A two-dimensional exciton on an ionized acceptor in a cavity of radius 1: a lower bound from the local energy, built term by term

Particles 1 and 2 move in the xy plane with masses 1 and 1 and charges −1 and 1, around a fixed particle 3 of charge −1. The distances of 1 and 2 from 3 are a and b, and from each other u. Throughout, ∇² stands for Σ∇ᵢ²/mᵢ and ∇f·∇g for Σ∇ᵢf·∇ᵢg/mᵢ, summed over the moving particles. A hard wall confines them to a ≤ 1 and b ≤ 1. E is the ground-state energy. In units with ħ = 1, in which the Coulomb energy of unit charges at unit distance is 1,
  H = −∇²/2 + V, with V = 1/a − 1/b − 1/u.
A large variational calculation gives E ≈ 1.7253 (computed). The task is to prove a lower bound without a basis set.

The configurations are |a − b| ≤ u ≤ a + b, with a ≤ 1 and b ≤ 1. The cosines of the triangle's angles at 1, 2 and 3 are c₁ = (a² + u² − b²)/(2au), c₂ = (b² + u² − a²)/(2bu) and c = (a² + b² − u²)/(2ab). The lowest state is unique and has no nodes, so it is a function of a, b and u. With Δ = ∇²,
  |∇a|² = 1, |∇b|² = 1, |∇u|² = 2, ∇a·∇b = 0, ∇a·∇u = c₁, ∇b·∇u = c₂, Δa = 1/a, Δb = 1/b, Δu = 2/u.

The local energy of φ = exp(−S) is
  W = Hφ/φ = V + ΔS/2 − |∇S|²/2.
For any state ψ of this form, integration by parts gives ⟨ψ|H − W|ψ⟩ = ∫|∇ψ − ψ∇φ/φ|²/2 ≥ 0, so E ≥ inf W (Barta's inequality). Here S must be finite inside the region. It may have cusps, but no kink across a surface, which would add a delta function to W. W is concave in the coefficients of S, so optimizing them is a convex problem with one constraint for each configuration, and only a few constraints are active. Adding a multiple of f to S changes W at the rate Δf/2 − ∇S·∇f. It can raise the best bound by at most its coefficient times the sum of these rates, weighted by the active constraints' Lagrange multipliers. Limits are for ε → 0⁺. Where W diverges, the constraint is that its leading coefficient is not negative, and the rates are those of that coefficient. The rates use the printed coefficients. Multipliers and optimized values are only computed. The multipliers add up to 1, apart from those where W diverges, and negligible ones are left out. “Proved” means that W ≥ the bound, with its denominators cleared, was verified rigorously for all configurations by Bernstein subdivision. Proved bounds are rounded down, and the gaps and their percentages come from the bounds and E as printed.

Start with S = αa + βb + γu + δ ln(1 − a²) + η ln(1 − b²), for which
  W = (α + 2)/(2a) + (β − 2)/(2b) + (γ − 1)/u − γ² − 2δ/(1 − a²) − 2δa²/(1 − a²)² − 2η/(1 − b²) − 2ηb²/(1 − b²)² − (α − 2δa/(1 − a²))²/2 − (β − 2ηb/(1 − b²))²/2 − γc₁(α − 2δa/(1 − a²)) − γc₂(β − 2ηb/(1 − b²)).
With η = 0, δ = −1, γ = 1, β = 2 and α = −0.9, E ≥ −1.1 is proved, which leaves a gap of 2.8 to the computed E.
At the optimum, the active constraints are:
  (1) a = 0.47, b = 0.53, u = 1 (in line on opposite sides of 3): multiplier 0.91
  (2) a = 0.3, b = 0.76, u = 0.46 (in line on the same side of 3): multiplier 0.09
  (3) a = 0.5 + ε, b = ε, u = 0.5 (particle 2 at 3, in line on the same side of 3): εW → β/2 − 1, multiplier 4.2
  (4) a = 1 − ε, b = 0.5 − ε, u = 1 (particle 1 at the wall, 76° apart as seen from 3): ε²W → −δ²/2 − δ/2, multiplier 3.6
  (5) a = 0.3, b = 0.3, u = ε (particles 1 and 2 together): εW → γ − 1, multiplier 3.2
  (6) a = 0.5 − ε, b = 1 − ε, u = 1 (particle 2 at the wall, 76° apart as seen from 3): ε²W → −η²/2 − η/2, multiplier 0.91
Constraint (1) lies on b = a + ℓ, u = 2a + ℓ for some ℓ, where
  W = (α + 2)/(2a) − 2η/((1 + a + ℓ)(1 − a − ℓ)) − 2η(a + ℓ)²/((1 + a + ℓ)²(1 − a − ℓ)²) − 2δ/(1 − a²) − 2δa²/(1 − a²)² + (γ − 1)/(2a + ℓ) + (β − 2)/(2(a + ℓ)) − (α + γ − 2δa/(1 − a²))²/2 − (β + γ − 2η(a + ℓ)/((1 + a + ℓ)(1 − a − ℓ)))²/2.

Each new term comes from a scan of simple ones, with constants sized from the variational wave function. Every candidate in turn is added, with all the coefficients roughly optimized, and one is picked by how much of the gap it closes, with a penalty for a long Δf. The other candidates shown are sampled afterwards, favouring those that gain, but leaving out any that beat it or nearly tie. Pairs of the candidates shown are tried too, though some may be skipped. A pair is kept only if it looks clearly better than those tried that include the term picked and have no tiny coefficient. The search also tries dropping a term that it added earlier, or changing any constant in it. These tries are reported only when they are adopted.

Round 1. About 200 candidates are tried for a term ζf, including these:
  f = ln(1 + b), Δf = 1/(b(1 + b)) − 1/(1 + b)².
  f = (u − a)²/(3 + a + u), Δf = −2(u − a)/(a(3 + a + u)) + 4(u − a)/(u(3 + a + u)) + 2(3 − 2c₁)/(3 + a + u) − (u − a)²/(a(3 + a + u)²) − 2(u − a)²/(u(3 + a + u)²) − 4(u − a)/(3 + a + u)² + 2(3 + 2c₁)(u − a)²/(3 + a + u)³.
  f = (a² − b²)/(2 + u), Δf = −2(6 + u)(a² − b²)/(u(2 + u)³).
  f = 1/(0.5 + a + b + u), Δf = −1/(a(0.5 + a + b + u)²) − 1/(b(0.5 + a + b + u)²) − 2/(u(0.5 + a + b + u)²) + 4(2 + c₁ + c₂)/(0.5 + a + b + u)³.
With all the coefficients optimized again:
  f | rates at (1), (2), (3), (4), (5), (6) | weighted sum | best ζ | bound
  ln(1 + b) | −1.6, −1.5, 0.5, 0, 0, 0 | 0.51 | 1.1 | −0.80
  (u − a)²/(3 + a + u) | −0.49, 0.88, 0, 0, −0.19, 0 | −0.97 | no gain (meaning under about 1% of what is left to gain)
  (a² − b²)/(2 + u) | 0.64, 2.3, 0, 0, 0, 0 | 0.79 | 2.4 | −0.15
  1/(0.5 + a + b + u) | 1.4, 0.85, −0.22, 0, −0.83, 0 | −2.2 | no gain
Keep (a² − b²)/(2 + u), so that S = αa + βb + γu + δ ln(1 − a²) + η ln(1 − b²) + ζ(a² − b²)/(2 + u).
With ζ = 2.4, η = −0.8, δ = −0.98, γ = 1, β = 2.05 and α = −1.54, E ≥ −0.18 is proved, which leaves a gap of 1.9.
At the optimum, the active constraints are:
  (1) a = 0.562, b = 0.126, u = 0.688 (in line on opposite sides of 3): multiplier 0.786
  (2) a = 0.13, b = 0.73, u = 0.6 (in line on the same side of 3): multiplier 0.17
  (3) a = 0.58, b = 0.76, u = 1.34 (in line on opposite sides of 3): multiplier 0.04
  (4) a = 0.96, b = 0.76, u = 0.2 (in line on the same side of 3): multiplier 0.004
  (5) a = 0.1, b = 0.1, u = ε (particles 1 and 2 together): εW → γ − 1, multiplier 3.9

Round 2. About 200 candidates are tried for a term κf, including these:
  f = (b − u)²/(0.5 + a)², Δf = 2(b − u)/(b(0.5 + a)²) − 4(b − u)/(u(0.5 + a)²) + 2(3 − 2c₂)/(0.5 + a)² − 2(b − u)²/(a(0.5 + a)³) + 8c₁(b − u)/(0.5 + a)³ + 6(b − u)²/(0.5 + a)⁴.
  f = a²/(3 + a + b + u), Δf = 4/(3 + a + b + u) − a²/(b(3 + a + b + u)²) − 2a²/(u(3 + a + b + u)²) − a(5 + 4c₁)/(3 + a + b + u)² + 4a²(2 + c₁ + c₂)/(3 + a + b + u)³.
  f = b²/(0.3 + a + u), Δf = 4/(0.3 + a + u) − b²/(a(0.3 + a + u)²) − 2b²/(u(0.3 + a + u)²) − 4bc₂/(0.3 + a + u)² + 2b²(3 + 2c₁)/(0.3 + a + u)³.
  f = u², Δf = 8.
  f = u²/(2 + a + b)², Δf = 8/(2 + a + b)² − 2u²/(a(2 + a + b)³) − 2u²/(b(2 + a + b)³) − 8u(c₁ + c₂)/(2 + a + b)³ + 12u²/(2 + a + b)⁴.
With all the coefficients optimized again:
  f | rates at (1), (2), (3), (4), (5) | weighted sum | best κ | bound
  (b − u)²/(0.5 + a)² | −4.1, 0.76, −1.6, 17, −0.56 | −5.3 | −0.25 | 0.43
  a²/(3 + a + b + u) | −0.0796, 0.581, −0.00427, −7.93, −0.000977 | 0.00050 | no gain
  b²/(0.3 + a + u) | 0.76, −5.7, −1.6, 12, −0.063 | −0.63 | no gain
  u² | −2.7, −3.9, −15, −5.2, 0 | −3.4 | −0.37 | 0.34
  u²/(2 + a + b)² | −0.61, −0.52, −0.99, −0.33, 0 | −0.61 | −3.0 | 0.74
Keep u²/(2 + a + b)², so that S = αa + βb + γu + δ ln(1 − a²) + η ln(1 − b²) + ζ(a² − b²)/(2 + u) + κu²/(2 + a + b)².
With κ = −3, ζ = 1.7, η = −0.82, δ = −0.94, γ = 1.04, β = 2 and α = −0.85, E ≥ 0.72 is proved, which leaves a gap of 1.0.

So far, S = −0.85a + 2b + 1.04u − 0.94 ln(1 − a²) − 0.82 ln(1 − b²) + 1.7(a² − b²)/(2 + u) − 3u²/(2 + a + b)²
gives E ≥ 0.72. The gap is 36% of the first one.

The search went further. Those steps are left out, as each gained little or was not proved, but they did lead to a better bound. The best one proved is E ≥ 1.04, which leaves a gap of 0.69, and comes from
  S = −0.7a + 2.08b + 0.77u − 0.98 ln(1 − a²) − 0.9 ln(1 − b²) + 1.5(a² − b²)/(2 + u) − 1.6u²/(2 + a + b)² + 0.53bu/(a + b + u) − 0.6ab/(0.3 + a + b) − 0.3b².